A Coulomb centre in an anisotropic trap

(a) A particle in three dimensions has H = p₁² + (1/4)p₂² + (9/4)p₃² − 2/r + x²/16 + z², with ħ = 1 and momenta p₁, p₂, p₃ along x, y, z. Enclose its lowest energy E₀.
(b) As in (a), with H = p₁² + (1/4)p₂² + (9/4)p₃² − 2/r + x²/16 + 4z².

Bounds are rounded outwards (lower ones down, upper ones up). Gaps and percentages come from the rounded numbers as printed.

(a) Split the coefficient of pᵢ² as sᵢ² + tᵢ². Expanding Σ‖(sᵢ∂ᵢ + κxᵢ/r)ψ‖² ≥ 0 gives Σsᵢ²pᵢ² ≥ (κ/r)Σsᵢ(1 − xᵢ²/r²) − κ², and the last sum is at least that of the two smallest sᵢ, so κ can be set to cancel the Coulomb term. The rest of each kinetic term goes to the trap, as t²p² + w²x² ≥ tw.

All of the kinetic energy: s = (1, 1/2, 3/2) needs κ = 2/(1/2 + 1) = 4/3, so E₀ ≥ −16/9 > −1.78.

One share for all axes: s = (12/13, 6/13, 18/13) leaves t = (5/13, 5/26, 15/26), and needs κ = 2/(6/13 + 12/13) = 13/9, so E₀ ≥ −169/81 + 5/52 + 15/26 = −5953/4212 > −1.42.

A share for each axis: s = (12/13, 1/2, 9/10) leaves t = (5/13, 0, 6/5), and needs κ = 2/(1/2 + 9/10) = 10/7, so E₀ ≥ −100/49 + 5/52 + 6/5 = −9487/12740 > −0.75.

A radial state sees the averages over the axes, (7/6)(−∇² + V) with V = 17r²/56 − 12/(7r); call the bracket's lowest level ε. Take ψ = (1 + 6r/5)φ with φ = e^(−9r/5), so that ψ′/φ = −54r/25 − 3/5. Averaging over the normalized φ², ⟨rⁿ⁺¹⟩/⟨rⁿ⟩ = 5(n + 3)/18, so ⟨1/r⟩ = 9/5, ⟨r⟩ = 5/6, ⟨r²⟩ = 25/27, ⟨r³⟩ = 625/486 and ⟨r⁴⟩ = 3125/1458. Then
  norm = ⟨36r²/25 + 12r/5 + 1⟩ = 4/3 + 2 + 1 = 13/3
  kinetic = ⟨2916r²/625 + 324r/125 + 9/25⟩ = 108/25 + 54/25 + 9/25 = 171/25
  potential = ⟨153r⁴/350 + 51r³/70 + 17r²/56 − 432r/175 − 144/35 − 12/(7r)⟩ = 2125/2268 + 2125/2268 + 425/1512 − 72/35 − 144/35 − 108/35 = −23011/3240
and ε ≤ (171/25 − 23011/3240)/(13/3) = −4247/70200 < −0.06. Hence, from the unrounded value, E₀ ≤ (7/6)ε ≤ −29729/421200 < −0.07.

So −0.75 ≤ E₀ ≤ −0.07, a gap of 34% of the kinetic energy (2.00). Numerically (uncertified) E₀ ≈ −0.266. On the same scale the lower bounds −1.78, −1.42 and −0.75 miss it by 76%, 58% and 24%, and the upper by 9.8%.

(b) All of the kinetic energy: s = (1, 1/2, 3/2) needs κ = 2/(1/2 + 1) = 4/3, so E₀ ≥ −16/9 > −1.78.

One share for all axes: s = (4/5, 2/5, 6/5) leaves t = (3/5, 3/10, 9/10), and needs κ = 2/(2/5 + 4/5) = 5/3, so E₀ ≥ −25/9 + 3/20 + 9/5 = −149/180 > −0.83.

A share for each axis: s = (12/13, 1/2, 9/10) leaves t = (5/13, 0, 6/5), and needs κ = 2/(1/2 + 9/10) = 10/7, so E₀ ≥ −100/49 + 5/52 + 12/5 = 5801/12740 > 0.45.

A radial state sees the averages over the axes, (7/6)(−∇² + V) with V = 65r²/56 − 12/(7r); call the bracket's lowest level ε. Take ψ = (1 + 3r)φ with φ = e^(−5r/2), so that ψ′/φ = 1/2 − 15r/2. Averaging over the normalized φ², ⟨rⁿ⁺¹⟩/⟨rⁿ⟩ = (n + 3)/5, so ⟨1/r⟩ = 5/2, ⟨r⟩ = 3/5, ⟨r²⟩ = 12/25, ⟨r³⟩ = 12/25 and ⟨r⁴⟩ = 72/125. Then
  norm = ⟨9r² + 6r + 1⟩ = 108/25 + 18/5 + 1 = 223/25
  kinetic = ⟨225r²/4 − 15r/2 + 1/4⟩ = 27 − 9/2 + 1/4 = 91/4
  potential = ⟨585r⁴/56 + 195r³/28 + 65r²/56 − 108r/7 − 72/7 − 12/(7r)⟩ = 1053/175 + 117/35 + 39/70 − 324/35 − 72/7 − 30/7 = −4869/350
and ε ≤ (91/4 − 4869/350)/(223/25) = 6187/6244 < 1.00. Hence, from the unrounded value, E₀ ≤ (7/6)ε ≤ 6187/5352 < 1.16.

So 0.45 ≤ E₀ ≤ 1.16, a gap of 24% of the kinetic energy (2.92). Numerically (uncertified) E₀ ≈ 0.917. On the same scale the lower bounds −1.78, −0.83 and 0.45 miss it by 92%, 60% and 16%, and the upper by 8.3%.